Hydrogen in a hard sphere with an axial octupole

In atomic units and without spin, H = ½p² − 1/r + 0.02(2z³ − 3x²z − 3y²z) in the continuum ball r < 4, with ψ = 0 at its wall. Enclose E, the lowest level with L_z = 0. Levels are counted within that sector.

Bounds are rounded outwards (lower ones and floors down, upper ones up). Gaps come from the printed numbers.

Split off U = 0.02(2z³ − 3x²z − 3y²z), which is at least −2.56 in the ball. The rest separates, and local energies bound its first levels:
level | orbital | at least | with U = −2.56
1 | 1s | −0.4833 | −3.0433
2 | 2p | 0.1435 | −2.4165
3 | 2s | 0.4202 | −2.1398
4 | 3d | 0.6213 | −1.9387
5 | 4f | 1.1430 | −1.4170
6 | 3p | 1.2615 | −1.2985
7 | 5g | 1.7299 | −0.8301
8 | 3s | 1.8727 | −0.6873
9 | 4d | 2.0684 | −0.4916
10 | 6h | 2.3869 | −0.1731
11 | 5f | 2.9223 | 0.3623

Try f = (4 − r)Y(0, 0), where Y(ℓ, m) are normalized spherical harmonics with Condon–Shortley signs.
  (2z³ − 3x²z − 3y²z)Y(0, 0) = r³[(2√7/7)Y(3, 0)], and ⟨r³⟩ = 80/7.
With ⟨½p²⟩ = 5/16 and ⟨1/r⟩ = 5/8, E ≤ 0.3125 − 0.625 ≤ −0.3125, and the variance is 0.2325. Temple's bound E ≥ ⟨H⟩ − variance/(ρ − ⟨H⟩) needs a floor ρ under level 2 but above ⟨H⟩, and −2.4165 is too low.

To raise it, replace U by sU − 2.56(1 − s), so that every level rises with s. A floor ρ for one level then stays valid at larger s. There, each negative root of (H − ρ)v = μ(H − ρ)²v in a basis gives a floor ρ + 1/μ for one of the levels below (Lehmann). With 105 polynomials, and each s chosen beforehand from their Ritz values:
s | floor used | new floors, from level 1 | seconds, given the matrices
0.2 | 0.3623 for level 11 | −2.5317, −1.9094, −1.6325, −1.4295, −0.9052, −0.7919, −0.3155, −0.1760, 0.0139, 0.3437 | 0.007
0.3 | 0.3437 for level 10 | −2.2761, −1.6596, −1.3824, −1.1769, −0.6498, −0.5423, −0.0563, 0.0792, 0.2621 | 0.006
0.35 | 0.2621 for level 9 | −2.1484, −1.5357, −1.2583, −1.0509, −0.5222, −0.4183, 0.0736, 0.2066 | 0.005
0.5 | 0.0736 for level 7 | −1.7656, −1.1679, −0.8899, −0.6742, −0.1408, −0.0481 | 0.005
0.7 | −0.1408 for level 5 | −1.2559, −0.6881, −0.4079, −0.1732 | 0.005
0.75 | −0.1732 for level 4 | −1.1287, −0.5703, −0.2890 | 0.005
0.85 | −0.2890 for level 3 | −0.8743, −0.3373 | 0.004
With ρ = −0.3373 as the floor for level 2, the single function f still gives nothing. Three orthogonal functions, each normalized, do better:
function | row of H | row of H² | coefficient
(4 − r)Y(0, 0) | −0.313, 0.331, 0.238 | 0.330, 0.075, 0.348 | 15
(4 − r)(r − 2)Y(0, 0) | 0.331, 0.438, 0.315 | 0.075, 1.052, 0.940 | −4
r³(4 − r)Y(3, 0) | 0.238, 0.315, 1.375 | 0.348, 0.940, 3.974 | −1
That mixture has ⟨H⟩ ≈ −106.382/242 ≈ −0.440, ⟨H²⟩ ≈ 83.136/242 ≈ 0.344 and variance 0.150, so −2.0 ≤ E ≤ −0.4.

Lehmann's lower bound is Temple's for the best mixture. Here it and Ritz's upper bound use polynomials in r, x, y and z that vanish at the wall, and Δ ≈ 0.498 is the distance to level 2.
degree | functions | Lehmann from −0.3373 | Ritz | gap/Δ | seconds, given the matrices
1 | 1 | no bound | −0.3124 | – | 0.003
2 | 3 | −2.2 | −0.4 | 3.6 | 0.004
3 | 6 | −0.93 | −0.47 | 0.92 | 0.004
4 | 10 | −0.568 | −0.491 | 0.15 | 0.003
5 | 15 | −0.5009 | −0.4931 | 0.016 | 0.003
7 | 28 | −0.4959 | −0.4933 | 0.0052 | 0.004
9 | 45 | −0.493478 | −0.493391 | 1.7e-4 | 0.007
11 | 66 | −0.4933981 | −0.4933939 | 8.4e-6 | 0.007
14 | 105 | −0.493394044 | −0.493394006 | 7.6e-8 | 0.009
The first floor, −2.4165, is below E itself.

The best function has ⟨2z³ − 3x²z − 3y²z⟩ ≈ −1.17 (f has 0), and its largest weights are 0.9924 on Y(0, 0), 0.0070 on Y(3, 0), 3.2e-4 on Y(2, 0), 1.1e-4 on Y(1, 0) and 9.3e-5 on Y(4, 0) (uncertified).

Scaling the applied field:
factor | steps in s | level 2's floor before | after | lower | upper
0.1 | 1 | −0.1125 | 0.1423 | −0.483355 | −0.483354
0.3 | 3 | −0.6245 | 0.1324 | −0.484075 | −0.484074
0.7 | 7 | −1.6485 | 0.0799 | −0.487888 | −0.487887
1 | 7 | −2.4165 | −0.3373 | −0.493395 | −0.493394
At factor 1.3 no bound was found.